A ring of 15 squares around 1/6 of a flux quantum

A B C D ·
E ○ ○ F G
H I ○ ○ J
K L M N O

A flux f = 1/6 threads the hole ○, and the lettered unit squares are field-free, with Neumann walls. Bound the lowest eigenvalue λ₁ of the continuum magnetic Laplacian.

Bounds, including those on the difference between two levels, are rounded outwards (lower ones down, upper ones up). Gaps and that difference come from the printed bounds.

For an upper bound, let ψ have constant modulus, and let its phase change only across the strips from the hole to the outside: B, C, E, J, M and N of length 1; DF, FG, HI and IL of length 2. They cross at right angles in F and I, and add like resistors, to Σ1/length = 8, so λ₁ ≤ (π/3)²/(15×8) ≤ 0.00914.

From below, split ψ into its means on the squares and a remainder, which costs at least π². That gives 1/λ₁ ≤ 1/a + 1/π², where a is the lowest level of the squares' graph Laplacian, with the phase π/3 on LM. Less 0.00561, that matrix has these Gaussian pivots:

square | neighbours | diagonal | pivot
A | B E | 1.99439 | 1.994
B | A C | 1.99439 | 1.493
C | B D | 1.99439 | 1.325
D | C F | 1.99439 | 1.239
E | A H | 1.99439 | 1.188
F | D G | 1.99439 | 1.152
G | F J | 1.99439 | 1.127
H | E I K | 2.99439 | 2.107
I | H L | 1.99439 | 1.520
J | G O | 1.99439 | 1.096
K | H L | 1.99439 | 1.365
L | I K M | 2.99439 | 1.067
M | L N | 1.99439 | 1.057
N | M O | 1.99439 | 1.049
O | J N | 1.99439 | 2.8×10⁻⁵

All 15 are positive, so a > 0.00561 and λ₁ ≥ 0.00560. On Crouzeix–Raviart triangles of diameter h:

h | edges | Liu's bound | linear Ritz | gap/Ritz | time
1 | 104 | 0.00635 | 0.00791 | 20% | 20 ms
1/2 | 388 | 0.00670 | 0.00733 | 8.6% | 30 ms
1/4 | 1496 | 0.00686 | 0.00711 | 3.5% | 60 ms
1/8 | 5872 | 0.006932 | 0.007031 | 1.4% | 0.2 s

Given Liu's bound on a higher level, Lehmann–Goerisch with quartic elements encloses two.

f | graph bound | given | λ₁ | λ₂ | strips' bound
1/12 | 0.00139 | λ₃ ≥ 0.312 | 0.001747 to 0.001748 | 0.1954 to 0.1956 | π²/4320 ≤ 0.00229
1/6 | 0.00560 | λ₃ ≥ 0.348 | 0.006979 to 0.006980 | 0.1677 to 0.1679 | π²/1080 ≤ 0.00914
1/4 | 0.0124 | λ₃ ≥ 0.39 | 0.01566 to 0.01567 | 0.1384 to 0.1385 | π²/480 ≤ 0.0206
1/3 | 0.0221 | λ₃ ≥ 0.435 | 0.02773 to 0.02774 | 0.1107 to 0.1108 | π²/270 ≤ 0.0366
5/12 | 0.0340 | λ₃ ≥ 0.478 | 0.04290 to 0.04291 | 0.08601 to 0.08603 | 5π²/864 ≤ 0.0572
1/2 | 0.0437 | λ₃ ≥ 0.501 | 0.05649 to 0.05650 | 0.06920 to 0.06921 | π²/120 ≤ 0.0823

At f = 1/2 they avoid crossing by 0.0127 to 0.0128, and the lower quartic state has these probabilities, in percent and uncertified:

 7.7  4.8  1.8  0.4    ·
10.3    ○    ○ <0.1  0.4
12.7 12.9    ○    ○  1.9
13.5 12.6 10.1  6.7  4.2